Choosing N-representability conditions beyond P, Q and G: 10 electrons in 8 orbitals of methyl isocyanate with its C1–N bond stretched to 3.30 Å

Methyl isocyanate (C₂H₃NO, SMILES CN=C=O, with its heavy atoms numbered from the left), with its C1–N bond stretched from 1.41 to 3.30 Å. Bond lengths in Å: N–C3 1.19; C3–O 1.16. We keep 10 electrons in 8 localized RHF/6-31G orbitals, and freeze the other 20. Filled in the mean field: 1 = σ(C3–O), 2 = sp(N), 3 = p(O), 4 = π(N–C3), 5 = σ(C1–N–C3). Empty: 6 = σ*(C1–N), 7 = π*(N–C3–O), 8 = σ*(C3–O).

H = Σ h_pq E_pq + ½ Σ (pq|rs)(E_pq E_rs − δ_qr E_ps), where E_pq = a_p†a_q + b_p†b_q, and a and b annihilate up and down electrons. Our bounds are for this finite model, defined by these rounded integrals, with h_pq = h_qp, (pq|rs) = (qp|rs) = (rs|pq) and all others zero. Repulsion integrals under 12 were replaced by their mean field. All energies are in millihartree.
h11 = −5255, h22 = −4070, h33 = −3909, h44 = −4062, h55 = −3771, h66 = −2031, h77 = −3795, h88 = −3506, h12 = −6, h15 = 34, h18 = 70, h25 = 114, h26 = 181, h28 = −8, h34 = −118, h37 = 97, h47 = −63, h56 = 763, h68 = 3
(11|11) = 906, (11|22) = 242, (11|33) = 658, (11|44) = 347, (11|55) = 319, (11|66) = 158, (11|77) = 502, (11|88) = 787, (22|22) = 727, (22|33) = 214, (22|44) = 516, (22|55) = 470, (22|66) = 257, (22|77) = 420, (22|88) = 253, (33|33) = 686, (33|44) = 284, (33|55) = 256, (33|66) = 146, (33|77) = 422, (33|88) = 612, (44|44) = 542, (44|55) = 451, (44|66) = 216, (44|77) = 483, (44|88) = 355, (55|55) = 454, (55|66) = 258, (55|77) = 410, (55|88) = 325, (66|66) = 497, (66|77) = 193, (66|88) = 159, (77|77) = 527, (77|88) = 499, (88|88) = 736
(13|13) = 78, (17|17) = 25, (18|18) = 176, (24|24) = 59, (25|25) = 52, (26|26) = 19, (27|27) = 41, (34|34) = 14, (37|37) = 89, (38|38) = 34, (45|45) = 20, (47|47) = 131, (56|56) = 84, (78|78) = 40
(11|12) = 15, (11|18) = −94, (11|25) = −14, (11|28) = −23, (11|34) = 38, (11|37) = 62, (11|47) = −118, (11|56) = −65, (22|18) = 30, (22|25) = −15, (22|26) = −60, (22|28) = 36, (22|34) = −34, (22|37) = −67, (22|47) = 155, (22|56) = −115, (33|18) = −132, (33|28) = −19, (33|37) = 133, (33|47) = −79, (33|56) = −50, (44|18) = 53, (44|25) = −16, (44|26) = −37, (44|28) = 15, (44|37) = −73, (44|47) = 68, (44|56) = −113, (55|18) = 48, (55|25) = −19, (55|26) = −24, (55|28) = 13, (55|37) = −57, (55|47) = 50, (55|56) = −95, (66|25) = 23, (66|26) = 13, (66|37) = −15, (66|47) = 32, (66|56) = 90, (77|18) = 37, (77|25) = −15, (77|26) = −27, (77|34) = 18, (77|37) = −36, (77|47) = −24, (77|56) = −98, (88|18) = −74, (88|25) = −13, (88|28) = −19, (88|34) = 34, (88|37) = 54, (88|47) = −111, (88|56) = −68
(13|14) = 14, (13|38) = −25, (13|48) = 16, (13|78) = −43, (14|17) = −13, (14|78) = −17, (17|38) = −22, (17|48) = −13, (17|78) = 18, (18|34) = 20, (18|37) = −93, (18|47) = −19, (18|56) = −12, (23|24) = −13, (24|27) = 46, (25|26) = −19, (26|47) = −18, (26|56) = 22, (28|47) = 16, (34|37) = −12, (34|47) = −39, (37|56) = 16, (47|56) = −21, (48|78) = −19

How cheaply can we bound the energy E of the lowest singlet to within 0.5? The variational 2-RDM (two-electron reduced density matrix) lower bound, or bootstrap, is a semidefinite program. Its unknowns are the one- and two-body moments (expectation values), and it minimizes ⟨H⟩ under conditions that the true state meets. The moments that it finds, the minimizer, need not be those of any state. They can be taken real, and averaged over spin rotations and the changes of orbitals' signs that leave H unchanged. We start with the sum rules ⟨N⟩ = 10, ⟨E_pq N⟩ = 10⟨E_pq⟩ and ⟨S²⟩ = 0, and with ⟨O†O⟩ ≥ 0 for every O that removes two electrons (the P condition), adds two (Q) or moves one (G). At each step we try further conditions, going on to larger ones, up to a limit, if none gains much. We shortlist them by their results, and from that list keep the cheapest that meets the target, or else the cheapest that gains at least half as much as the best.

For orbital 1, say, α1 = a1†a1, β1 = b1†b1, α1′ = 1 − α1, n1 = E11, m1 = 2 − n1, S1 is its spin, and z1, s1 and d1 project on zero, single and double occupation. A configuration lists the number of electrons in each orbital. The upper bound comes from a trial state, here the lowest singlet eigenvector, at −24305.99. Its main configurations, with their weights rounded down, are 22222000 87.3%, 22221100 4.1%, 22220200 3.2%, 22202020 1.2%, 21222100 0.77%, 21221200 0.62%. Numbers are computed in floating point unless they are called proved. Proved bounds are rounded outwards. Unproved energies and gains can be off by 1 in their last digit, as we round them so that they add up. Working uses the printed numbers, an expectation value given without working uses the unrounded moments, and a 0 may be a small number rounded.

Step 1. P, Q and G give −24319.72, which leaves a gap of 13.73. We show a few of the moments, rounded, in units of 10⁻⁴. We mostly pick ones that differ a lot from the trial state's, or that a test below depends on.
moment | meaning | trial state | minimizer
d8 | σ*(C3–O) doubly occupied | 28 | 48
n6 | electrons in σ*(C1–N) | 1421 | 2407
S1·S4 | spin correlation of σ(C3–O) and π(N–C3) | −1 | 24
S3·S8 | spin correlation of p(O) and σ*(C3–O) | 10 | 28
S4·S6 | spin correlation of π(N–C3) and σ*(C1–N) | 2 | −411
S7·S8 | spin correlation of π*(N–C3–O) and σ*(C3–O) | −16 | −29
E65 | an electron from σ(C1–N–C3) to σ*(C1–N) | 2175 | 1733
Against the trial state, the minimizer changes the terms of H that move no electrons by +31.4. Among the others, it saves most on moving an electron from σ(C1–N–C3) to σ*(C1–N) (−7.5), then an electron from p(O) to π(N–C3) (−6.9), then a pair from π(N–C3) to π*(N–C3–O) (−6.8).
With K = n6 + n7 + n8 electrons excited, ⟨K(K − 1)⟩/⟨K⟩ would be 1 for double excitations alone. It is 0.84 in the trial state and 1.35 in the minimizer, whose excitations come in larger bunches.

To find the numbered tests, we scan thousands of simple inequalities at the minimizer, and pick a few that it breaks, favouring short ones with a large estimated gain. For contrast, we sometimes add one that it meets.

(1) The spin of p(O) can couple to σ*(C3–O) only while that holds one electron, and S3·S8 is −¾ in a singlet and ¼ in a triplet. So S3·S8 ≤ ¼ s8.
⟨¼ s8 − S3·S8⟩ = ¼(52) − 28 = −15, which is impossible. The trial state gives 3.7.

(2) The spin of σ*(C3–O) can't pair fully with σ(C3–O) and π*(N–C3–O) at once. They have spin j ≤ 1, and its product with a spin ½ is at least −(j + 1)/2. So S8·(S1 + S7) ≥ −s8.
⟨s8 + S1·S8 + S7·S8⟩ = 52 + (−42) + (−29) = −19, which is impossible. The trial state gives 5.8. Mixing in 19/24.8 ≈ 77% of the trial state would repair it, so alone it can close at most that much of the gap.

(3) An odd number of electrons in π(N–C3) leaves a net spin. With Y = m4 − 1 and T = 2 S1 − S4 + 2 S8, Y + 2Tz is odd, so its square is at least 1, and averaging over rotations gives 3Y² + 4T² ≥ 3.
⟨Y²⟩ = ⟨1 − m4 + 2 z4⟩ = 10000 − 920 + 2(225) = 9530
⟨T²⟩ = ⟨3 s1 + ¾ s4 + 3 s8 − 4 S1·S4 + 8 S1·S8 − 4 S4·S8⟩ = 3(68) + ¾(470) + 3(52) − 4(24) + 8(−42) − 4(9) = 244.5
⟨3Y² + 4T² − 3⟩ = 3(9530) + 4(244.5) − 30000 = −432, which is impossible. The trial state gives 263. So alone it can close at most 432/695 ≈ 62% of the gap.

Erdahl's T1 condition is ⟨O†O + OO†⟩ ≥ 0 for any sum O of products of three annihilators. The three-body terms cancel. T2 is like T1, but for products of a creator followed by two annihilators. T2′ extends T2 by letting each of its two squares add its own single annihilators, on any of the same orbitals, to O. Braces limit O to some orbitals. Three sets in braces give the orbitals for each of O's three factors. Doublet or quartet limits O to that spin. We can ask that a few orbitals have a positive reduced density matrix, with only the electron numbers and spins that the other orbitals can complete. Its higher moments are new unknowns, shared with any other condition on those orbitals.
A condition's cost is its number of Lagrange multipliers: one for an equation or inequality, and r(r + 1)/2 for each spin block with r rows, which makes 6304 for P, Q and G. Its least eigenvalue is that of its matrix at the current minimizer, in the moments' units, with a row for each distinct product of operators. Its gain is the rise in the bound when we add it and solve again. A density matrix has a row for each allowed state. Higher moments are chosen to make the least eigenvalue as large as possible, even where kept conditions share them.
To search for good orbitals for a type of condition, we estimate the gains of many choices, solve with up to three of the most promising, and list the best. Other candidates may just take the orbitals of a numbered test. In all we solve with 15 conditions, and list 10.
condition | cost | least eigenvalue | gain
(2) alone | 1 | – | 0.20
(3) alone | 1 | – | 0.24
(1) for every choice of orbitals | 56 | – | 0.47
T2′ on {4,6} | 81 | −39 | 0.21
density matrix of {1,4,8} | 105 | −2.4 | 0.63
quartet T2 on {2,4,5,6,7}†{3,7}{4,7} | 120 | −98 | 1.57
(2) for every choice of orbitals | 168 | – | 0.41
T1 on {3,4,7,8} | 220 | −107 | 2.09
quartet T2 on {3,4,6,7} | 300 | −90 | 1.69
T1 on {1,3,4}{1,3,7}{4,7,8} | 583 | −108 | 4.40
We keep T1 on {1,3,4}{1,3,7}{4,7,8}, and the gap falls to 9.33.

Step 2.
moment | meaning | trial state | minimizer
n6 | electrons in σ*(C1–N) | 1421 | 2025
z5 | σ(C1–N–C3) empty | 341 | 395
S4·S6 | spin correlation of π(N–C3) and σ*(C1–N) | 2 | −196
E65 | an electron from σ(C1–N–C3) to σ*(C1–N) | 2175 | 1943
E65n6 | an electron from σ(C1–N–C3) to σ*(C1–N), times electrons in σ*(C1–N) | −643 | −801
⟨K(K − 1)⟩/⟨K⟩ is 1.43, against 0.84 in the trial state.

(4) This tests the amplitude for moving an electron from σ(C1–N–C3) to σ*(C1–N) with the T2 operators u = b5†a5a6, v = b5†a2a5 and w = b6†a5a6, writing (u,v) for ⟨u†v + vu†⟩.
(u,u) = ⟨α5β5′α6 + α5′β5α6′⟩ = ⟨½ m5 − z5 + ⅔ S5·S6⟩ = ½(1319) − 395 + ⅔(−390) = 4.5
(v,v) = ⟨α2α5β5′ + α2′α5′β5⟩ = ⟨½ m5 − z5 + ⅔ S2·S5⟩ = ½(1319) − 395 + ⅔(−49) ≈ 232
(w,w) = ⟨α5α6β6′ + α5′α6′β6⟩ = ⟨½ n6 − d6 + ⅔ S5·S6⟩ = ½(2025) − 464 + ⅔(−390) = 288.5
(u,v) = ⟨a6†a2α5′ − a6†a2β5′⟩ = ⟨−⅙ E62m5 + ⅓ E65E52⟩ = −⅙(−176) + ⅓(176) = 88
(u,w) = ⟨b6†b5α5′ − b6†b5α6⟩ = ⟨−½ E65n6 + ½ E65m5⟩ = −½(−801) + ½(−562) = 119.5
(v,w) = ⟨a6†b5†b6a2⟩ = ⟨⅙ E52n6 + ⅓ E62E56⟩ = ⅙(−700) + ⅓(647) = 99
For O = 4u − v − w, (O,O) = 16(4.5) + 232 + 288.5 − 8(88) − 8(119.5) + 2(99) = −869.5, which is impossible. The trial state gives 20.7.

(5) An odd number of electrons in σ*(C1–N) leaves a net spin. With Y = n6 − 1 and T = 2 S2 + 2 S5 + S6, Y + 2Tz is odd, so 3Y² + 4T² ≥ 3.
⟨Y²⟩ = ⟨1 − n6 + 2 d6⟩ = 10000 − 2025 + 2(464) = 8903
⟨T²⟩ = ⟨3 s2 + 3 s5 + ¾ s6 + 8 S2·S5 + 4 S2·S6 + 4 S5·S6⟩ = 3(181) + 3(530) + ¾(1097) + 8(−49) + 4(−91) + 4(−390) ≈ 640
⟨3Y² + 4T² − 3⟩ = 3(8903) + 4(640) − 30000 = −731, which is impossible. The trial state gives 52.

We solve with 29 conditions, and list 12. From a long list like this one we also drop some at random, but never the best of all.
condition | cost | least eigenvalue | gain
(5) alone | 1 | – | 0.13
(4) with any coefficients | 6 | −48 | 0.35
T2 on {5,6} | 39 | −38 | 0.18
(5) for every choice of orbitals | 168 | – | 0.13
T1 on {3,4,7,8} | 220 | −2.9 | 0.02
(4) for every choice of orbitals | 336 | – | 0.34
T1 on {2,3,5,6,7} | 875 | −105 | 1.50
T2 on {2,3,5,6}†{3,6}{2,5,6} | 1200 | −50 | 1.08
T1 on {3,7}{2,3,4,5,6}{2,4,5,6,7} | 1411 | −109 | 1.70
quartet T2 on {3,4,5,7}†{3,4,5,6}{2,4,5,6,7} | 1596 | −77 | 1.43
T1 on {2,3,5,6,7,8} | 2695 | −105 | 1.64
T2′ on {4,5,6,7}†{3,6}{4,5,6,7} | 2891 | −98 | 0.81
The last addition has cut the gain of T1 on {3,4,7,8} from 2.09 to 0.02. We keep T1 on {2,3,5,6,7}, and the gap falls to 7.83.

Step 3.
moment | meaning | trial state | minimizer
d7 | π*(N–C3–O) doubly occupied | 186 | 248
S3·S6 | spin correlation of p(O) and σ*(C1–N) | 0 | −148
S4·S6 | spin correlation of π(N–C3) and σ*(C1–N) | 2 | −145
E65 | an electron from σ(C1–N–C3) to σ*(C1–N) | 2175 | 2007
E65n6 | an electron from σ(C1–N–C3) to σ*(C1–N), times electrons in σ*(C1–N) | −643 | −771
⟨K(K − 1)⟩/⟨K⟩ is 1.26, against 0.84 in the trial state.

(6) This tests the amplitude for moving an electron from σ(C1–N–C3) to σ*(C1–N) with the T2 operators u = b5†a5a6, v = b4†a4a6, w = b6†a5a6 and x = b7†a6a7.
(u,u) = ⟨α5β5′α6 + α5′β5α6′⟩ = ⟨½ m5 − z5 + ⅔ S5·S6⟩ = 14
(v,v) = ⟨α4β4′α6 + α4′β4α6′⟩ = ⟨½ m4 − z4 + ⅔ S4·S6⟩ = 18
(w,w) = ⟨α5α6β6′ + α5′α6′β6⟩ = ⟨½ n6 − d6 + ⅔ S5·S6⟩ = 249
(x,x) = ⟨α6α7β7′ + α6′α7′β7⟩ = ⟨½ n7 − d7 + ⅔ S6·S7⟩ = 84
(u,v) = ⟨−a4†b5†b4a5⟩ = ⟨⅔ S4·S5⟩ = 9
(u,w) = ⟨b6†b5α5′ − b6†b5α6⟩ = ⟨−½ E65n6 + ½ E65m5⟩ = 105
(u,x) = ⟨a5†b7†b5a7⟩ = ⟨−⅔ S5·S7⟩ = −11
(v,w) = ⟨−a4†b6†b4a5⟩ = ⟨⅙ E65m4 − ⅓ E64E45⟩ = −31
(v,x) = ⟨a4†b7†b4a7⟩ = ⟨−⅔ S4·S7⟩ = 39
(w,x) = ⟨a7†b6†b7a5⟩ = ⟨⅙ E65n7 + ⅓ E75E67⟩ = −4
For O = 4u − 2v − 2w + x, (O,O) = 16(14) + 4(18) + 4(249) + 84 − 16(9) − 16(105) + 8(−11) + 8(−31) − 4(39) − 4(−4) = −924, which is impossible. The trial state gives 216.

(7) The spin of π*(N–C3–O) can't pair fully with p(O) and π(N–C3) at once. They have spin j ≤ 1. So S7·(S3 + S4) ≥ −s7.
⟨s7 + S3·S7 + S4·S7⟩ = 111 + (−77) + (−58) = −24, which is impossible. The trial state gives 47. So alone it can close at most 24/71 ≈ 34% of the gap.

We solve with 16 conditions, and list 11.
condition | cost | least eigenvalue | gain
(7) alone | 1 | – | 0.06
density matrix of {3,4,7} | 105 | −4.0 | 0.99
quartet T2 on {2,5,6,8} | 300 | −38 | 0.79
quartet T2 on {3,4,7}†{4,5,6,7}{2,3,5,6,7} | 903 | −38 | 0.69
T1 on {3,7}{2,3,4,5,6}{2,4,5,6,7} | 1411 | −24 | 0.40
T1 on {3,4,8}{1,3,7,8}{1,2,4,7,8} | 1901 | −13 | 0.92
T1 on {3,4,8}{1,2,3,7,8}{1,2,4,7,8} | 2143 | −19 | 1.35
T2 on {4,5,6,7} | 2380 | −41 | 0.26
T2 on {3,4,7}†{2,3,4,5,6,7}{2,3,4,5,6,7} | 6921 | −66 | 0.98
T1 on {1,2,3,4,5,7,8} | 6958 | −25 | 1.80
quartet T2 on {2,3,4,5,7,8}†{2,4,5,6,7,8}{3,4,5,6,7,8} | 8001 | −50 | 1.59
We keep the density matrix of {3,4,7}, and the gap falls to 6.84.

Step 4.
moment | meaning | trial state | minimizer
m1m4 | holes in σ(C3–O) times holes in π(N–C3) | 4 | 95
m1n8 | holes in σ(C3–O) times electrons in σ*(C3–O) | 150 | 178
S3·S6 | spin correlation of p(O) and σ*(C1–N) | 0 | −87
S4·S6 | spin correlation of π(N–C3) and σ*(C1–N) | 2 | −90
E65 | an electron from σ(C1–N–C3) to σ*(C1–N) | 2175 | 2090
Against the trial state, the minimizer changes the terms of H that move no electrons by +15.7. Among the others, it saves most on moving an electron from σ(C1–N–C3) to σ*(C1–N) (−3.2), then two electrons from σ(C3–O) and p(O) to π*(N–C3–O) and σ*(C3–O) (−2.3), then an electron from π(N–C3) to π*(N–C3–O) (−2.2).
⟨K(K − 1)⟩/⟨K⟩ is 1.18, against 0.84 in the trial state.

(8) An odd number of electrons in σ(C3–O), π(N–C3) and σ*(C3–O) leaves a net spin. With Y = m1 − m4 − n8 + 1 and T = S1 − S4 + S8, Y + 2Tz is odd, so 3Y² + 4T² ≥ 3.
⟨Y²⟩ = ⟨1 + 3 m1 − m4 − n8 + 2 z1 + 2 z4 + 2 d8 − 2 m1m4 − 2 m1n8 + 2 m4n8⟩ = 10000 + 3(117) − 459 − 138 + 2(31) + 2(155) + 2(35) − 2(95) − 2(178) + 2(53) = 9756
⟨T²⟩ = ⟨¾ s1 + ¾ s4 + ¾ s8 − 2 S1·S4 + 2 S1·S8 − 2 S4·S8⟩ = ¾(56) + ¾(149) + ¾(68) − 2(11) + 2(−35) − 2(1) ≈ 111
⟨3Y² + 4T² − 3⟩ = 3(9756) + 4(111) − 30000 = −288, which is impossible. The trial state gives 106.

We solve with 10 conditions, and list 7.
condition | cost | least eigenvalue | gain
(8) for every choice of orbitals | 168 | – | 0.19
density matrices of {1,4,7,8} and {2,5,6,8} | 1804 | −0.64 | 1.54
T1 on {3,6,8}{6,7,8}{1,2,3,4,5} | 2656 | −9.1 | 0.15
T2′ on {1,4,7,8} | 2928 | −27 | 0.56
T1 on {1,2,3,4,5,7,8} | 6958 | −20 | 1.49
quartet T2 on {1,2,3,4,5,6,7,8}†{2,4,5,6,7,8}{3,4,5,6,7,8} | 14196 | −42 | 1.44
all of T1 | 15792 | −42 | 2.26
We keep the density matrices of {1,4,7,8} and {2,5,6,8}, and the gap falls to 5.30.

Step 5.
moment | meaning | trial state | minimizer
n6 | electrons in σ*(C1–N) | 1421 | 1722
n7n8 | electrons in π*(N–C3–O) times electrons in σ*(C3–O) | 57 | 88
S4·S6 | spin correlation of π(N–C3) and σ*(C1–N) | 2 | −90
E65 | an electron from σ(C1–N–C3) to σ*(C1–N) | 2175 | 2120
E83E17 | electrons from p(O) to σ*(C3–O) and from π*(N–C3–O) to σ(C3–O) | 7 | 21
⟨K(K − 1)⟩/⟨K⟩ is 1.19, against 0.84 in the trial state.

(9) This tests the amplitude for moving two electrons from p(O) and π*(N–C3–O) to σ(C3–O) and σ*(C3–O) with the T2 operators u = b7†a1a8, v = b1†a1a3 and w = b5†a1a3.
(u,u) = ⟨α1β7′α8 + α1′β7α8′⟩ = ⟨½ n8 + ¼ m1n7 − ¼ m1n8 − ¼ n7n8 + ⅓ S1·S7 + ⅓ S1·S8 + ⅓ S7·S8⟩ = 6
(v,v) = ⟨α1β1′α3 + α1′β1α3′⟩ = ⟨½ m1 − z1 + ⅔ S1·S3⟩ = 18
(w,w) = ⟨α1α3β5′ + α1′α3′β5⟩ = ⟨½ m5 + ¼ m1m3 − ¼ m1m5 − ¼ m3m5 + ⅓ S1·S3 + ⅓ S1·S5 + ⅓ S3·S5⟩ = 614
(u,v) = ⟨−a8†b1†b7a3⟩ = ⟨−⅙ E13E87 − ⅓ E83E17⟩ = −14
(u,w) = ⟨−a8†b5†b7a3⟩ = ⟨−⅙ E53E87 − ⅓ E83E57⟩ = 0
(v,w) = ⟨−b5†b1 + b5†b1α1′ + b5†b1α3′⟩ = ⟨−½ E51 + ½ E51m1 + ⅓ E51m3 − ⅙ E53E31⟩ = 48
For O = 16u + 12v − w, (O,O) = 256(6) + 144(18) + 614 + 384(−14) − 32(0) − 24(48) = −1786, which is impossible. The trial state gives 1168. So alone it can close at most 1786/2954 ≈ 60% of the gap.

We solve with 10 conditions, and list 8.
condition | cost | least eigenvalue | gain
(9) alone | 1 | – | 0.04
T2 on {1,5,7}†{1}{3,8} | 99 | −4.4 | 0.05
density matrix of {1,3,7,8} | 902 | −0.21 | 0.42
quartet T2 on {1,2,3,4,5,7}†{1,6,7,8}{1,2,3,4,5} | 6555 | −28 | 0.56
quartet T2 on {1,2,3,4,6,7,8} | 10878 | −40 | 0.79
quartet T2 on {1,2,3,4,7,8}†{1,3,4,5,6,7,8}{2,3,4,5,6,7,8} | 14196 | −33 | 1.10
all of T1 | 15792 | −44 | 1.53
T2′ on {2,3,4,5,6,7}†{2,3,4,7,8}{2,3,4,5,6,7,8} | 47730 | −88 | 2.28
We keep all of T1, and the gap falls to 3.77.

Step 6.
moment | meaning | trial state | minimizer
n6 | electrons in σ*(C1–N) | 1421 | 1626
m4n6 | holes in π(N–C3) times electrons in σ*(C1–N) | 70 | 266
S4·S6 | spin correlation of π(N–C3) and σ*(C1–N) | 2 | −65
E65 | an electron from σ(C1–N–C3) to σ*(C1–N) | 2175 | 2128
E81E73 | electrons from σ(C3–O) to σ*(C3–O) and from p(O) to π*(N–C3–O) | 1261 | 1329
⟨K(K − 1)⟩/⟨K⟩ is 1.06, against 0.84 in the trial state.

(10) W = 3 S1·S8 − 5 S1·S2 vanishes unless σ(C3–O) has an unpaired electron. If only orbital 8 has one too, W ≥ −9/4, and if only 2 has, W ≥ −5/4. If both have, W is −½ in the quartet and −3 or 4 in the doublets. So W ≥ −3 s1.
⟨3 s1 + 3 S1·S8 − 5 S1·S2⟩ = 3(58) + 3(−36) − 5(8) = 26, so it holds. The trial state gives 60.

Occupation probabilities are only the diagonal of a density matrix: each pattern of up and down electrons on the orbitals gets a nonnegative probability.
We solve with 5 conditions, and list 4.
condition | cost | least eigenvalue | gain
occupation probabilities of {1,2,8} | 36 | 0.15 | 0.00
quartet T2 | 25200 | −29 | 0.63
T2′ on {2,3,4,5,6,7} | 30201 | −43 | 1.06
T2′ on {2,3,4,5,6,7}†{2,3,4,7,8}{2,3,4,5,6,7,8} | 47730 | −49 | 1.49
We keep T2′ on {2,3,4,5,6,7}, and the gap falls to 2.71.

Step 7.
moment | meaning | trial state | minimizer
n6 | electrons in σ*(C1–N) | 1421 | 1606
n7n8 | electrons in π*(N–C3–O) times electrons in σ*(C3–O) | 57 | 87
S4·S6 | spin correlation of π(N–C3) and σ*(C1–N) | 2 | −57
E65 | an electron from σ(C1–N–C3) to σ*(C1–N) | 2175 | 2100
E82E47 | electrons from sp(N) to σ*(C3–O) and from π*(N–C3–O) to π(N–C3) | 36 | 86
Against the trial state, the minimizer changes the terms of H that move no electrons by +7.63. Among the others, it saves most on moving an electron from σ(C1–N–C3) to σ*(C1–N) (−1.79), then an electron from p(O) to π(N–C3) (−1.16), then two electrons from σ(C3–O) and p(O) to π*(N–C3–O) and σ*(C3–O) (−1.15).
⟨K(K − 1)⟩/⟨K⟩ is 0.99, against 0.84 in the trial state.

(11) This tests the amplitude for moving two electrons from p(O) and π*(N–C3–O) to σ(C3–O) and σ*(C3–O) with the T2 operators u = b7†a1a8, v = b8†a3a8 and w = b4†a1a2.
(u,u) = ⟨α1β7′α8 + α1′β7α8′⟩ = ⟨½ n8 + ¼ m1n7 − ¼ m1n8 − ¼ n7n8 + ⅓ S1·S7 + ⅓ S1·S8 + ⅓ S7·S8⟩ = 3
(v,v) = ⟨α3α8β8′ + α3′α8′β8⟩ = ⟨½ n8 − d8 + ⅔ S3·S8⟩ = 36
(w,w) = ⟨α1α2β4′ + α1′α2′β4⟩ = ⟨½ m4 + ¼ m1m2 − ¼ m1m4 − ¼ m2m4 + ⅓ S1·S2 + ⅓ S1·S4 + ⅓ S2·S4⟩ = 193
(u,v) = ⟨−a1†b8†b7a3⟩ = ⟨−⅓ E13E87 − ⅙ E83E17⟩ = −12
(u,w) = ⟨−a8†b4†b7a2⟩ = ⟨−⅙ E42E87 − ⅓ E82E47⟩ = −23
(v,w) = 0
For O = 10u + 3v + w, (O,O) = 100(3) + 9(36) + 193 + 60(−12) + 20(−23) + 6(0) = −363, which is impossible. The trial state gives 109. So alone it can close at most 363/472 ≈ 77% of the gap.

condition | cost | least eigenvalue | gain
(11) alone | 1 | – | 0.09
T2 on {4,7,8}†{1,3}{2,8} | 378 | −3.3 | 0.10
quartet T2 on {1,2,3,4,7,8}†{1,3,4,5,6,7,8}{2,3,4,5,6,7,8} | 14196 | −6.8 | 0.41
quartet T2 | 25200 | −8.2 | 0.47
T2′ on {2,3,4,5,6,7}†{2,3,4,7,8}{2,3,4,5,6,7,8} | 47730 | −11 | 0.59
We keep quartet T2 on {1,2,3,4,7,8}†{1,3,4,5,6,7,8}{2,3,4,5,6,7,8}, and the gap falls to 2.30.

Step 8.
moment | meaning | trial state | minimizer
n6 | electrons in σ*(C1–N) | 1421 | 1598
S3·S6 | spin correlation of p(O) and σ*(C1–N) | 0 | −38
S4·S6 | spin correlation of π(N–C3) and σ*(C1–N) | 2 | −59
E43 | an electron from p(O) to π(N–C3) | 84 | 138
E65 | an electron from σ(C1–N–C3) to σ*(C1–N) | 2175 | 2095
⟨K(K − 1)⟩/⟨K⟩ is 0.99, against 0.84 in the trial state.

We solve with 5 conditions, and list 4.
condition | cost | least eigenvalue | gain
occupation probabilities of {1,2,3} | 36 | 0.35 | 0.00
T2 on {1,3,4,7,8} | 9150 | −0.73 | 0.00
T2′ on {1,2,3,7,8} | 10455 | −1.9 | 0.02
T2′ on {2,3,4,5,6,7}†{2,3,4,7,8}{2,3,4,5,6,7,8} | 47730 | −7.7 | 0.48
We keep T2′ on {2,3,4,5,6,7}†{2,3,4,7,8}{2,3,4,5,6,7,8}, and the gap falls to 1.82.

We stop here, at our limit of eight steps.

These eight additions cost 111286, and fall short of the target. Leaving out each addition in turn would lose 0.00, 0.00, 0.00, 0.14, 0.30, 0.15, 0.30 and 0.48. For comparison, P, Q and G would leave 5.24 with all of T1 at a cost of 15792, or 0.35 with all of T2′ at a cost of 164856.

For the conditions that we kept, the Lagrange multipliers write H as a constant plus terms with nonnegative expectation values (a sum-of-squares certificate, too long to print). Rounding them and the trial state, checking in exact arithmetic and rounding the result outwards proves −24307.82 ≤ E ≤ −24305.99.
Evaluating the certificate in the trial state shows where the remaining gap is, rounded so as to add up: 0.07 in Q, 0.48 in G, 0.01 in the density matrix of {3,4,7}, 0.12 in the density matrices of {1,4,7,8} and {2,5,6,8}, 0.38 in all of T1, 0.10 in T2′ on {2,3,4,5,6,7}, 0.10 in quartet T2 on {1,2,3,4,7,8}†{1,3,4,5,6,7,8}{2,3,4,5,6,7,8} and 0.56 in T2′ on {2,3,4,5,6,7}†{2,3,4,7,8}{2,3,4,5,6,7,8}. The other conditions have under 0.01 each.